Young-diagram inequalities for the SU(4) chain with bond pattern J, J, J′, J′

For each n ∈ ℤ, the sites aₙ, bₙ, cₙ and dₙ have four states (colours), P swaps two sites, and

H = Σₙ [P(aₙ, bₙ) + P(bₙ, cₙ) − 2 [P(cₙ, dₙ) + P(dₙ, aₙ₊₁)]].

Bound the ground-state energy per cell, e, in exact rationals.

Bounds and percentage ranges are rounded outwards (lower ends down, upper ends up). The gap and percentages come from the printed bounds.

Averaged over n, let x = ⟨P(aₙ, bₙ) + P(bₙ, cₙ)⟩/2 and y = ⟨P(cₙ, dₙ) + P(dₙ, aₙ₊₁)⟩/2, so that e = 2x − 4y. A block here is two groups of sites, with one coupling inside each and one between them. The sum P(A) of all swaps in a group equals Σ(column − row) over the boxes of its Young diagram, which has at most four rows and is written by row lengths. The swaps across are P(A; B) = P(A ∪ B) − P(A) − P(B), and α⊗β → γ gives the diagrams of A, B and A ∪ B. A block's lowest level, averaged over its images under the lattice's symmetries, is a linear inequality on the means, and a linear program combines these.

Single bonds give x ≥ −1 and y ≤ 1, so e ≥ −2 − 4 = −6. Such blocks of three, four, five or six gain nothing in x and y alone.

All two-group blocks of up to six among seven consecutive sites (ordered a₁, b₁, c₁, d₁, a₂, …), with 15 unknowns, stay at −6.

From above, take products of antisymmetrized blocks. A swap is −1 inside one, and between blocks its mean is the chance of equal colours. Periods of 1, 2 and 3 cells were searched.
- Single sites, repeated every cell: give colour 1 to a₁, c₁, d₁ and colour 2 to b₁. Then x = 0 and y = 1, so e ≤ −4.
- Pairs: nothing lower was found.
- Up to four sites: nothing lower was found.

Numerically, weighted clusters of 8 sites certify e ≥ −5.231 (1 s for the best cluster tried), and a matrix-product state of bond dimension 32 certifies e ≤ −5.195 (5 s). The gap between the rational bounds −6 and −4 is 2.00, about 43% of the best upper bound's depth below the infinite-temperature energy of −0.5. By the numerical bounds, the rational lower bound's own error is 38 to 41% of that gap.

The matrix-product state has x = −0.745 and y = 0.926 (uncertified). Its excess over −6 is the sum of each inequality's slack times its multiplier:

inequality | slack | multiplier | product
x ≥ −1 | 0.255 | 2 | 0.510
y ≤ 1 | 0.074 | 4 | 0.296

These products, from the rounded means, add up to 0.806.